Combining N-representability conditions on a budget: 6 electrons in 6 orbitals of methyl isocyanate with its C3–O bond stretched to 2.40 Å

Methyl isocyanate (C₂H₃NO, SMILES CN=C=O, with its heavy atoms numbered from the left), with its C3–O bond stretched from 1.16 to 2.40 Å. Its heavy atoms lie in the xy plane. Bond lengths in Å: N–C3 1.19. We keep 6 electrons in 6 atom-centred combinations of RHF/6-31G orbitals, and freeze the other 24. They are 1 = p(N), 2 = p(C3), 3 = sp(C3), 4 = pz(N), 5 = pz(C3), 6 = p(O).

H = Σ h_pq E_pq + ½ Σ (pq|rs)(E_pq E_rs − δ_qr E_ps), where E_pq = a_p†a_q + b_p†b_q, and a and b annihilate up and down electrons. Our bounds are for this finite model, defined by these rounded integrals, with h_pq = h_qp, (pq|rs) = (qp|rs) = (rs|pq) and all others zero. All energies are in millihartree.
h11 = −2716, h22 = −2493, h33 = −2586, h44 = −2693, h55 = −2493, h66 = −1145, h12 = −143, h13 = −17, h16 = 4, h23 = −13, h26 = −7, h36 = 76, h45 = −148
(11|11) = 758, (11|22) = 363, (11|33) = 297, (11|44) = 663, (11|55) = 350, (11|66) = 148, (22|22) = 621, (22|33) = 564, (22|44) = 364, (22|55) = 558, (22|66) = 222, (33|33) = 662, (33|44) = 303, (33|55) = 569, (33|66) = 274, (44|44) = 743, (44|55) = 366, (44|66) = 149, (55|55) = 626, (55|66) = 223, (66|66) = 811
(12|12) = 6, (13|13) = 2, (14|14) = 45, (15|15) = 2, (23|23) = 91, (24|24) = 3, (25|25) = 33, (34|34) = 2, (35|35) = 92, (36|36) = 3, (45|45) = 6
(11|12) = −15, (11|13) = −1, (11|16) = 1, (11|23) = −3, (11|26) = −1, (11|45) = −15, (22|12) = −6, (22|13) = 3, (22|16) = −1, (22|23) = 12, (22|26) = −2, (22|36) = 2, (22|45) = −7, (33|12) = −13, (33|13) = 4, (33|16) = −1, (33|23) = −6, (33|45) = −14, (44|12) = −13, (44|13) = −4, (44|23) = 2, (44|26) = −1, (44|45) = −15, (55|12) = −6, (55|13) = 4, (55|16) = −1, (55|23) = 1, (55|26) = −1, (55|36) = 2, (55|45) = −6, (66|12) = −4, (66|13) = 1, (66|23) = −10, (66|26) = −2, (66|36) = 23, (66|45) = −4
(12|23) = 5, (12|45) = 3, (13|23) = −8, (14|15) = −2, (14|24) = 2, (14|25) = 4, (14|34) = 2, (14|35) = −3, (15|25) = 1, (15|34) = −1, (15|35) = 6, (16|23) = −1, (23|36) = 1, (24|25) = −1, (24|34) = 1, (24|35) = −2, (25|34) = −1, (25|35) = 5, (34|35) = −9, (35|46) = −1

What is the best lower bound on the energy E of the lowest singlet that we can find, if the conditions that we add to P, Q and G may cost 1500 in all? The variational 2-RDM (two-electron reduced density matrix) lower bound, or bootstrap, is a semidefinite program. Its unknowns are the one- and two-body moments (expectation values), and it minimizes ⟨H⟩ under conditions that the true state meets. The moments that it finds, the minimizer, need not be those of any state. They can be taken real, and averaged over spin rotations and the changes of orbitals' signs that leave H unchanged. We start with the sum rules ⟨N⟩ = 6, ⟨E_pq N⟩ = 6⟨E_pq⟩ and ⟨S²⟩ = 0, and with ⟨O†O⟩ ≥ 0 for every O that removes two electrons (the P condition), adds two (Q) or moves one (G).

For orbital 1, say, α1 = a1†a1, β1 = b1†b1, α1′ = 1 − α1, n1 = E11, m1 = 2 − n1, S1 is its spin, and z1, s1 and d1 project on zero, single and double occupation. A configuration lists the number of electrons in each orbital. The upper bound comes from a trial state, here the lowest singlet eigenvector, at −9780.274. Its main configurations, with their weights rounded down, are 202110 25.7%, 112200 20.9%, 112110 20.1%, 202200 10.5%, 202020 4.1%, 111111 3.6%. Numbers are computed in floating point unless they are called proved. Proved bounds are rounded outwards. Unproved energies and gains can be off by 1 in their last digit, as we round them so that they add up. Working uses the printed numbers, an expectation value given without working uses the unrounded moments, and a 0 may be a small number rounded.

P, Q and G give −9789.115, which leaves a gap of 8.841. We show a few of the moments, rounded, in units of 10⁻⁴. We mostly pick ones that differ a lot from the trial state's, or that a test below depends on.
moment | meaning | trial state | minimizer
d6 | p(O) doubly occupied | 10 | 9
z3 | sp(C3) empty | 103 | 190
m3n6 | holes in sp(C3) times electrons in p(O) | 1253 | 1688
S3·S5 | spin correlation of sp(C3) and pz(C3) | 62 | 170
S5·S6 | spin correlation of pz(C3) and p(O) | −69 | −206
E23² | a pair from sp(C3) to p(C3) | −897 | −1267
E53² | a pair from sp(C3) to pz(C3) | −753 | −1074
Against the trial state, the minimizer changes the terms of H that move no electrons by −8.69. Among the others, it saves most on moving a pair from sp(C3) to p(C3) (−3.36), then a pair from sp(C3) to pz(C3) (−2.95).

Erdahl's T1 condition is ⟨O†O + OO†⟩ ≥ 0 for any sum O of products of three annihilators. The three-body terms cancel. T2 is like T1, but for products of a creator followed by two annihilators. The negative eigenvalues of the whole T1 matrix, over spin orbitals, add up to −3209 in those units, with most weight on products of the orbitals 235 (11%), 336 (5%), 234 (5%) and 146 (5%). Those of T2 add up to −16585, led by 3†14 (3%), 4†23 (3%), 3†45 (2%) and 1†35 (2%).

To find the numbered tests, we scan thousands of simple inequalities at the minimizer, and pick a few that it breaks, favouring short ones with a large estimated gain.

(1) W = 5 S3·S6 − 3 S3·S5 vanishes unless sp(C3) has an unpaired electron. If only orbital 6 has one too, W ≥ −15/4, and if only 5 has, W ≥ −¾. If both have, W is ½ in the quartet and −4 or 3 in the doublets. So W ≥ −4 s3.
⟨4 s3 + 5 S3·S6 − 3 S3·S5⟩ = 4(1258) + 5(−944) − 3(170) = −198, which is impossible. The trial state gives 200.

(2) This tests the amplitude for moving a pair from sp(C3) to p(C3) with the T1 operators u = a3b3a6, v = a2b2a6 and w = a5b5a6, writing (u,v) for ⟨u†v + vu†⟩.
(u,u) = ⟨α3β3α6 + α3′β3′α6′⟩ = ⟨α6 + α3′β3′ − α3′α6 − β3′α6⟩ = 747 + 190 − 737 − 107 = 93
(v,v) = ⟨α2β2α6 + α2′β2′α6′⟩ = ⟨1 − α2 − β2 − α6 + α2β2 + α2α6 + β2α6⟩ = 10000 − 2996 − 2996 − 747 + 511 + 240 + 343 = 4355
(w,w) = ⟨α5β5α6 + α5′β5′α6′⟩ = ⟨1 − α5 − β5 − α6 + α5β5 + α5α6 + β5α6⟩ = 10000 − 3451 − 3451 − 747 + 690 + 251 + 388 = 3680
(u,v) = ⟨a2†b2†b3a3⟩ = −633
(u,w) = ⟨a5†b5†b3a3⟩ = −537
(v,w) = ⟨a5†b5†b2a2⟩ = 47
For O = 8u + v + w, (O,O) = 64(93) + 4355 + 3680 + 16(−633) + 16(−537) + 2(47) = −4639, which is impossible. The trial state gives 988.

(3) X = α6 + β6 − α3′ takes integer values, so X(X − 1) ≥ 0.
⟨½X(X − 1)⟩ = ⟨α3′ − α3′α6 − α3′β6 + α6β6⟩ = 819 − 737 − 107 + 9 = −16, which is impossible. The trial state gives 94. Mixing in 16/110 ≈ 15% of the trial state would repair it, so alone it can close at most that much of the gap.

(4) This tests the amplitude for moving a pair from sp(C3) to p(C3) with the T1 operators u = a3b3a6, v = a2b2a6 and w = b4a5a6.
(u,u) = ⟨α3β3α6 + α3′β3′α6′⟩ = ⟨α6 + α3′β3′ − α3′α6 − β3′α6⟩ = 747 + 190 − 737 − 107 = 93
(v,v) = ⟨α2β2α6 + α2′β2′α6′⟩ = ⟨1 − α2 − β2 − α6 + α2β2 + α2α6 + β2α6⟩ = 10000 − 2996 − 2996 − 747 + 511 + 240 + 343 = 4355
(w,w) = ⟨β4α5α6 + β4′α5′α6′⟩ = ⟨1 − β4 − α5 − α6 + β4α5 + β4α6 + α5α6⟩ = 10000 − 6583 − 3451 − 747 + 2781 + 407 + 251 = 2658
(u,v) = ⟨a2†b2†b3a3⟩ = −633
(u,w) = ⟨−a5†b4†b3a3⟩ = −411
(v,w) = ⟨−a5†b4†b2a2⟩ = −26
For O = 8u + v + w, (O,O) = 64(93) + 4355 + 2658 + 16(−633) + 16(−411) + 2(−26) = −3791, which is impossible. The trial state gives 1339.

T2′ extends T2 by letting each of its two squares add its own single annihilators, on any of the same orbitals, to O. Braces limit O to some orbitals. Three sets in braces give the orbitals for each of O's three factors. Doublet or quartet limits O to that spin. We can ask that a few orbitals have a positive reduced density matrix, with only the electron numbers and spins that the other orbitals can complete. Its higher moments are new unknowns, shared with any other condition on those orbitals.
A condition's cost is its number of Lagrange multipliers: one for an equation or inequality, and r(r + 1)/2 for each spin block with r rows, which makes 2034 for P, Q and G. Its least eigenvalue is that of its matrix at the current minimizer, in the moments' units, with a row for each distinct product of operators. Its gain is the rise in the bound when we add it and solve again. A density matrix has a row for each allowed state. Higher moments are chosen to make the least eigenvalue as large as possible, even where kept conditions share them.
These are the candidates, each tried on its own. Some come from the tests. The others are of types drawn at random, with any orbitals picked from many choices for a large estimated gain, at this minimizer or at the one with another candidate added.
condition | cost | least eigenvalue | gain
(a) (3) alone | 1 | – | 0.065
(b) (2) with any coefficients | 6 | −73 | 1.235
(c) quartet T2 on {1,2,3,6} | 300 | −70 | 1.940
(d) T1 on {3,5}{1,2,6}{1,2,3,5} | 451 | −96 | 1.986
(e) quartet T2 on {1,2,3,4,5}†{1,4,5}{2,4,5} | 465 | −37 | 1.128
(f) T2 on {1,2,3,6}†{1,2,3}{1,2,3} | 744 | −96 | 1.594
(g) density matrix of {1,2,3,6} | 860 | −3.6 | 3.235
(h) T2′ on {3,4,5,6}†{3,6}{3,5,6} | 898 | −71 | 1.144

Do the gains add? We try some pairs.
conditions | cost | sum of their gains | gain together
(a) and (c) | 301 | 2.005 | 1.940
(a) and (d) | 452 | 2.051 | 1.986
(a) and (e) | 466 | 1.193 | 1.128
(b) and (h) | 904 | 2.379 | 1.852
(c) and (e) | 765 | 3.068 | 2.926
(d) and (f) | 1195 | 3.580 | 2.438
(d) and (g) | 1311 | 5.221 | 3.712
(d) and (h) | 1349 | 3.130 | 2.569
(e) and (g) | 1325 | 4.363 | 4.179
(f) and (g) | 1604 | 4.829 | 3.235
(f) and (h) | 1642 | 2.738 | 2.469
(g) and (h) | 1758 | 4.379 | 3.830
Of these pairs, (f) and (g) overlap most, by 1.594. No pair gains much more than its parts.

These are all the combinations that fit the budget and leave no room for another candidate.
conditions | cost | sum of their gains | gain together
(a), (b), (c), (d) and (e) | 1223 | 6.354 | 3.647
(a), (b), (c) and (f) | 1051 | 4.834 | 2.546
(a), (b), (c) and (g) | 1167 | 6.475 | 3.479
(a), (b), (c) and (h) | 1205 | 4.384 | 3.049
(a), (b), (d) and (f) | 1202 | 4.880 | 2.453
(a), (b), (d) and (g) | 1318 | 6.521 | 3.712
(a), (b), (d) and (h) | 1356 | 4.430 | 2.570
(a), (b), (e) and (f) | 1216 | 4.022 | 3.085
(a), (b), (e) and (g) | 1332 | 5.663 | 4.254
(a), (b), (e) and (h) | 1370 | 3.572 | 2.711
(a), (c), (d) and (f) | 1496 | 5.585 | 2.875
We keep (a), (b), (e) and (g). Adding up the separate gains would have chosen (a), (b), (d) and (g), and lost 0.542.

The gap is now 4.587. What is still wrong with the minimizer?
moment | meaning | trial state | minimizer
s4 | pz(N) singly occupied | 5463 | 5576
S3·S4 | spin correlation of sp(C3) and pz(N) | −70 | −181
S5·S6 | spin correlation of pz(C3) and p(O) | −69 | −182
E63 | an electron from sp(C3) to p(O) | −4682 | −4759
E53E65 | electrons from sp(C3) to pz(C3) and from pz(C3) to p(O) | 1441 | 1218
Against the trial state, the minimizer changes the terms of H that move no electrons by −5.32. Among the others, it saves most on moving an electron from sp(C3) to p(O) (−1.16), then a pair from sp(C3) to pz(C3) (−1.06), then a pair from sp(C3) to p(C3) (−0.98).

The negative eigenvalues of T1 add up to −1086, led by 235 (11%), 445 (7%), 146 (7%) and 345 (7%). Those of T2 add up to −5187, led by 3†45 (3%), 5†45 (3%), 4†23 (3%) and 3†35 (3%).

(5) This tests the amplitude for moving a pair from sp(C3) to pz(C3) with the T2 operators u = b3†a4a5, v = b6†a4a5 and w = b5†a3a4.
(u,u) = ⟨β3′α4α5 + β3α4′α5′⟩ = ⟨1 − β3′ − α4 − α5 + β3′α4 + β3′α5 + α4α5⟩ = 42
(v,v) = ⟨α4α5β6′ + α4′α5′β6⟩ = ⟨β6 + α4α5 − α4β6 − α5β6⟩ = 12
(w,w) = ⟨α3α4β5′ + α3′α4′β5⟩ = ⟨α4 − α3′α4 + α3′β5 − α4β5⟩ = 3662
(u,v) = ⟨b6†b3 − b6†b3α4 − b6†b3α5⟩ = 2
(u,w) = ⟨a5†b5†b3a3⟩ = −434
(v,w) = ⟨a3†b6†b5a5⟩ = 105
For O = 8u − 4v + w, (O,O) = 64(42) + 16(12) + 3662 − 64(2) + 16(−434) − 8(105) = −1370, which is impossible. The trial state gives 831.

(6) This tests the amplitude for moving an electron from pz(N) to pz(C3) with the T1 operators u = a4b4a5, v = a3b3a4 and w = a3b3a5.
(u,u) = ⟨α4β4α5 + α4′β4′α5′⟩ = ⟨1 − α4 − β4 − α5 + α4β4 + α4α5 + β4α5⟩ = 12
(v,v) = ⟨α3β3α4 + α3′β3′α4′⟩ = ⟨α4 + α3′β3′ − α3′α4 − β3′α4⟩ = 5767
(w,w) = ⟨α3β3α5 + α3′β3′α5′⟩ = ⟨α5 + α3′β3′ − α3′α5 − β3′α5⟩ = 2889
(u,v) = ⟨−a5†b4†b3a3⟩ = −344
(u,w) = ⟨a4†b4†b3a3⟩ = −139
(v,w) = ⟨a5†a4 − a5†a4α3′ − a5†a4β3′⟩ = 3859
For O = 5u + v − w, (O,O) = 25(12) + 5767 + 2889 + 10(−344) − 10(−139) − 2(3859) = −812, which is impossible. The trial state gives 534.

Leaving out each addition in turn would lose 0.000, 0.075, 0.775 and 2.073. So (3) could now be dropped. For comparison, P, Q and G would leave 2.640 with all of T1 at a cost of 2695, or 0.499 with all of T2′ at a cost of 30201.

For the conditions that we kept, the Lagrange multipliers write H as a constant plus terms with nonnegative expectation values (a sum-of-squares certificate, too long to print). Rounding them and the trial state, checking in exact arithmetic and rounding the result outwards proves −9784.861 ≤ E ≤ −9780.273.
Evaluating the certificate in the trial state shows where the remaining gap is, rounded so as to add up: 0.236 in P, 0.690 in Q, 2.775 in G, 0.165 in (2) with any coefficients, 0.453 in quartet T2 on {1,2,3,4,5}†{1,4,5}{2,4,5} and 0.268 in the density matrix of {1,2,3,6}. The other condition has under 0.001.